Weighted cluster bounds for the Falicov–Kimball model on a chain with four-rings, hexagons and five sites per cell at n = 1/2

Spin-½ electrons move on an infinite one-dimensional lattice with sites A, B, C, D and E in each cell. Each cell's bonds, with the far end's cell offset in brackets, are of four types:
  α: A–B
  β: A–C, B–D
  γ: C–E, E–D(1)
  δ: A–A(1), B–B(1)
Coordination numbers are 4 for A and B, and 2 for C, D and E.

  H = −Σ_bonds t↑ T↑_ij + Σ_sites U d_i,

with T↑_ij = c†_i↑ c_j↑ + h.c., n_i = n_i↑ + n_i↓ and d_i = n_i↑ n_i↓. Here t↑ = 1 and U = 16. There are n = 1/2 electrons per site, or 5/2 per cell, with any magnetization, and e is the ground-state energy per site. How well do clusters of 2 to 7 sites bound e from below?

Bounds are rounded outwards (lower ones down, upper ones up), and levels are rounded down unless marked “about”; a tiny safety margin can shift even round values. Unless stated otherwise, gaps and percentages come from the printed numbers.

Single bonds. Sharing each site's terms equally among its bonds writes H as a sum of two-site operators h.
  α, 1 per cell (1 = A, 2 = B): h = −T↑_12 + 4(d_1 + d_2). With N = 0 to 4 electrons the lowest levels are 0, −1, 2 − √5 ≥ −0.2361, 3 and 8.
  β, 2 per cell (1 = A, 2 = C): h = −T↑_12 + 4 d_1 + 8 d_2. The levels are 0, −1, 2 − √5 ≥ −0.2361, 6 − √5 ≥ 3.7639 and 12.
  γ, 2 per cell (1 = C, 2 = E): h = −T↑_12 + 8(d_1 + d_2). The levels are 0, −1, 4 − √17 ≥ −0.1232, 7 and 16.
  δ, 2 per cell (1 = A, 2 = A): the same h as α.
The minima add, so e ≥ [−1 + 2 × (−1) + 2 × (−1) + 2 × (−1)]/5 = −1.4000.

Upper bounds come from trial states. Uncorrelated sites, filled at random so as to minimize just the on-site terms, have energy 0. A Hartree–Fock state (local spins up to 0.25, a net spin of 0.25 per site) gives e ≤ −0.7393. Matrix-product states of bond dimension 16, 40 and 100 give e ≤ −0.7358, −0.7389 and −0.7392, the last with Sᶻ = 5/4 per cell. A gap is the distance from a lower bound to −0.7393, relative to the energy 0.7393 gained over the uncorrelated sites.

Anderson's clusters. Averaging a ground state over the lattice's symmetries keeps its energy and gives equivalent terms equal means. The equivalent sites are A ~ B and C ~ D. So if a cluster operator h has the same total coefficient, for each type of term, as one cell of H − μ Σ n_i, then 5e − 2.5μ = ⟨h⟩, which is at least the lowest level λ of h over all sectors of particle number and Sᶻ. Each bound has its own best μ, and a cluster's means refer to a mixture of the lowest states of h with the right density. Several clusters (I, II, …) may share h, and then their λ add. In equal sharing, each of them counts once for every symmetric copy that it has per cell. The table gives the lower bound on e when each total is shared equally, and when the shares are optimized. Sites are named by position, so B1 is site B of cell 1.
row | sites | shape | bonds | largest sector | equal weights | optimized | gap | seconds
(a) | A0 B0 C0; C0 E0 D1; A0 B0 B1 | path; path; path | 1α 1β; 2γ; 1α 1δ | 9 | −1.1075 | −1.1075 | 50% | 0.1
(b) | A0 C0 E0; A0 B0 B1 | path; path | 1β 1γ; 1α 1δ | 9 | −1.0129 | −1.0129 | 37% | 0.1
(c) | A0 B0 C0 E0; A0 B0 A1 B1 | path; 4-ring | 1α 1β 1γ; 2α 2δ | 36 | −1.0404 | −0.9657 | 31% | 0.1
(d) | A0 B0 C0 E0; A0 C0 E0 A1 | path; path | 1α 1β 1γ; 1β 1γ 1δ | 36 | −1.0797 | −1.0771 | 46% | 0.1
(e) | A0 B0 C0 E0 B1 | path | 1α 1β 1γ 1δ | 100 | −1.0001 | −1.0001 | 35% | 0.1
(f) | A0 B0 C0 E0 A1 | tree | 1α 1β 1γ 1δ | 100 | −0.9369 | −0.9369 | 27% | 0.1
(g) | A0 B0 C0 E0 B1 D1 | 6-ring | 1α 2β 2γ 1δ | 400 | −0.9518 | −0.9349 | 26% | 0.5
(h) | A0 B0 C0 E0 A1 B1 D1 | 4-ring, two 6-rings | 2α 2β 2γ 2δ | 1225 | −0.8399 | −0.8399 | 14% | 1
(i) | A0 A1 B1 C1 E1 A2 D2 | tree | 1α 1β 2γ 2δ | 1225 | −0.7830 | −0.7746 | 4.8% | 2
With equal weights (c), (d) and (g) each lose to some smaller cluster. At equal size, optimized (i) beats (h) despite having fewer bonds.

Number the sites as listed, from 1. Row (c) has bonds α 12, β 13, γ 34 in I and α 12 34, δ 13 24 in II. Its optimized weights, at μ = 0, round to
  h on I = −2 T↑_13 − 2 T↑_34 + 8 d_1 + 8 d_2 + 32 d_3 + 16 d_4.
  h on II = −(T↑_12 + T↑_34)/2 − 2(T↑_13 + T↑_24)/2 + 16(d_1 + d_2 + d_3 + d_4)/4.
With 0, 1, 2, … electrons the lowest levels are about 0.00, −2.828, −2.828, −2.828, −0.70, 7.30, 15.71, 31.59, 64.00 on I; 0.00, −1.50, −2.000, −1.50, −0.56, 2.50, 6.00, 10.50, 16.00 on II. The proved minima give e ≥ [−2.8285 − 2.0001]/5 ≥ −0.9658. Keeping more decimals of the minima gives −0.9657.

Row (g) has bonds α 12, β 13 56, γ 34 46, δ 25. Its optimized weights, at μ = 0, round to
  h = −T↑_12 − 0.06 T↑_13 − 1.94 T↑_56 − 0.5 T↑_34 − 1.5 T↑_46 − 2 T↑_25 + 10.67 d_1 + 10.67 d_2 + 10.66 d_5 + 16 d_3 + 16 d_6 + 16 d_4.
The levels are about 0.00, −3.08, −4.39, −4.674, −4.39, −3.09, −0.92, 8.07, 18.60, 31.16, 46.06, 62.13, 80.00. The proved minimum gives e ≥ −4.6743/5 ≥ −0.9349.

Row (i) has bonds α 23, β 24, γ 45 57, δ 12 26. In its certificate, at μ = 0, h is the sum over rows of the coefficient times the average of the operators.
operators | equal share | mean at equal shares (uncertified) | optimized coefficient, rounded
T↑_ij on γ bonds, total −2:
  T↑_45 | 1/2 | 0.50 | −1.25
  T↑_57 | 1/2 | 0.82 | −0.75
d_i on A and B, total 32:
  d_1, d_6 | 1/2 | 0.00 | 16
  d_2 | 1/4 | 0.00 | 8
  d_3 | 1/4 | 0.00 | 8
d_i on C and D, total 32:
  d_4 | 1/2 | 0.00 | 16
  d_7 | 1/2 | 0.00 | 16
The terms that leave no choice add −T↑_23 − 2 T↑_24 − 2(T↑_12 + T↑_26)/2 + 16 d_5.
The levels are about 0.00, −2.84, −3.873, −3.873, −3.873, −3.873, −2.86, −0.92, 5.93, 13.93, 21.93, 31.39, 46.23, 62.36, 80.00. The proved minimum gives e ≥ −3.8729/5 ≥ −0.7746. Equal weights let ⟨T↑_57⟩ exceed ⟨T↑_45⟩ by 0.32, and the optimum brings both to about 0.65.

Reweighting (i) gains 0.0084, or 19% of its gap at equal weights. By the unrounded bounds of separate runs, reweighting only T↑_ij gives over 99% of that gain, only d_i gives under 1% and only n_i gives under 1%. Reweighting all but T↑_ij gives under 1%, all but d_i gives over 99% and all but n_i gives over 99%.

The gap 0.0353 of (i) splits among the terms of H by the difference of their uncertified means:
term | coefficient per site | mean in the bound | in the best trial state | part of the gap
T↑_ij on α bonds | −0.2 | 0.445 | 0.378 | 0.013
T↑_ij on β bonds | −0.4 | 0.615 | 0.607 | 0.003
T↑_ij on γ bonds | −0.4 | 0.654 | 0.667 | −0.005
T↑_ij on δ bonds | −0.4 | 0.445 | 0.385 | 0.024
Three smaller terms, not listed, make up next to nothing.

Result: −0.7746 ≤ e ≤ −0.7393, a gap of 4.8%. The lower bound comes from row (i), as worked above.